Consistent marginals for the spin-3/2 Heisenberg bond-alternating chain with three-site exchange

Each cell n ∈ ℤ has spins aₙ and bₙ of length 3/2 (ħ = 1), and

H = Σₙ [aₙ·bₙ + 2 bₙ·aₙ₊₁ − 0.1 ({aₙ·bₙ, bₙ·aₙ₊₁} + {bₙ·aₙ₊₁, aₙ₊₁·bₙ₊₁})],

where braces are an anticommutator. Bound the ground-state energy per cell, e, by requiring a cluster's density matrix to look translation invariant.

Gaps and percentages come from the printed, rounded numbers, unless stated otherwise.

On the consecutive sites a₁, b₁, a₂, b₂, a₃ (written a₁…a₃), sharing each term equally among its copies gives

K = (1/2) (a₁·b₁ + a₂·b₂) + b₁·a₂ + b₂·a₃ − (1/20) ({a₁·b₁, b₁·a₂} + {a₂·b₂, b₂·a₃}) − (1/10) {b₁·a₂, a₂·b₂},

whose translates add up to H. The lowest sectors of K begin at −11.064 for total spin ½ (20 multiplets), −11.91812 for 3/2 (34) and −10.070 for 5/2 (36). So e ≥ −11.9182 (bounds are verified and rounded outwards). Averaged over translations, the true state has the same reduced density matrix (marginal) on a₁b₁a₂ and a₂b₂a₃, and minimizing ⟨K⟩ under that condition raises the bound to −11.8968. To see what matters, each row below requires one more operator to have the same mean on all its copies in the cluster. Each was picked for its gain and simplicity, from up to 13 tried at that step.

operator | copies' means in the previous optimal density matrix | e ≥ | part of the full gain so far | lost if only this row is dropped (from unrounded values)
bₙ·aₙ₊₁ | −3.04, −3.16 | −11.8986 | 92% | 0.5%
(aₙ·bₙ)² | 8.42, 8.25 | −11.8973 | 98% | 6%
(bₙ·aₙ₊₁)² | 10.070, 10.084 | −11.8971 | 99% | 1%

The multipliers of these conditions add terms that cancel between translates. Rounded, they give the certificate

K′ = 0.5 a₁·b₁ + 0.5 a₂·b₂ + 1.12 b₁·a₂ + 0.88 b₂·a₃ − 0.05 {a₁·b₁, b₁·a₂} − 0.05 {a₂·b₂, b₂·a₃} − 0.1 {b₁·a₂, a₂·b₂} + 0.02 (a₁·b₁)² − 0.02 (a₂·b₂)² − 0.04 (b₁·a₂)² + 0.04 (b₂·a₃)².

The lowest sectors of K′ begin at −11.171 for total spin ½, −11.8975 for 3/2 and −10.302 for 5/2. So e ≥ −11.8975. The last row's −11.8971 uses the multipliers before rounding, and the full −11.8968 uses all the conditions, in separate certificates.

Matrix-product states of bond dimension χ give e ≤ −11.011 (χ = 2), −11.423 (χ = 4), −11.548 (χ = 8), −11.575 (χ = 16) and −11.578 (χ = 32). The best product state found has −8.775, so the correlation energy is about 2.803. The table's three lower bounds impose no condition, equal means for the terms of H, and equal marginals. The gap from the third to −11.578 is given relative to the correlation energy.

best cluster tried of each length | states | no condition | terms of H | marginals | gap | time
a₁…b₂ | 256 | −12.395 | −12.395 | −12.395 | 29% | 0.1 s
a₁…a₃ | 1024 | −11.9182 | −11.898 | −11.8968 | 11% | 0.3 s
a₁…b₃ | 4096 | −11.968 | −11.897 | −11.8968 | 11% | 0.9 s

Hence −11.8968 ≤ e ≤ −11.578. The lower bound comes from the marginals on a₁…a₃, by a separate certificate that is not printed. On a₁…b₃, operators outside H close 0.1% of the gap left at −11.897.

uncertified mean | optimum on 5 spins | on 6 | trial state
aₙ·bₙ | −2.674 | −2.674 | −2.555
bₙ·aₙ₊₁ | −3.083 | −3.083 | −3.055
{aₙ·bₙ, bₙ·aₙ₊₁} | 15.284 | 15.284 | 14.562
{bₙ·aₙ₊₁, aₙ₊₁·bₙ₊₁} | 15.284 | 15.284 | 14.562
(aₙ·bₙ)² | 8.311 | 8.310 | 7.828
(bₙ·aₙ₊₁)² | 10.077 | 10.077 | 9.910

The optimum has entropy 2.00 bits on a₁…a₃ but 2.56 on a₁b₁a₂, a drop that no translation-invariant state can have. On a₁…b₃ the drop is 2.7 bits.

With coefficient g on O = {aₙ·bₙ, bₙ·aₙ₊₁} + {bₙ·aₙ₊₁, aₙ₊₁·bₙ₊₁}, equal marginals within a₁…b₃ and freshly optimized trial states with χ ≤ 16 give:

g | e ≥ | e ≤ | product state | gap | ⟨O⟩ at the optimum | in the trial state
−0.05 | −10.379 | −10.129 | −7.763 | 11% | 30.070 | 28.665
−0.1 | −11.8968 | −11.575 | −8.775 | 11% | 30.567 | 29.113
−0.15 | −13.432 | −13.037 | −9.788 | 12% | 30.786 | 29.318
−0.2 | −14.974 | −14.506 | −10.800 | 13% | 30.902 | 29.432
−0.3 | −18.071 | −17.456 | −12.825 | 13% | 31.019 | 29.550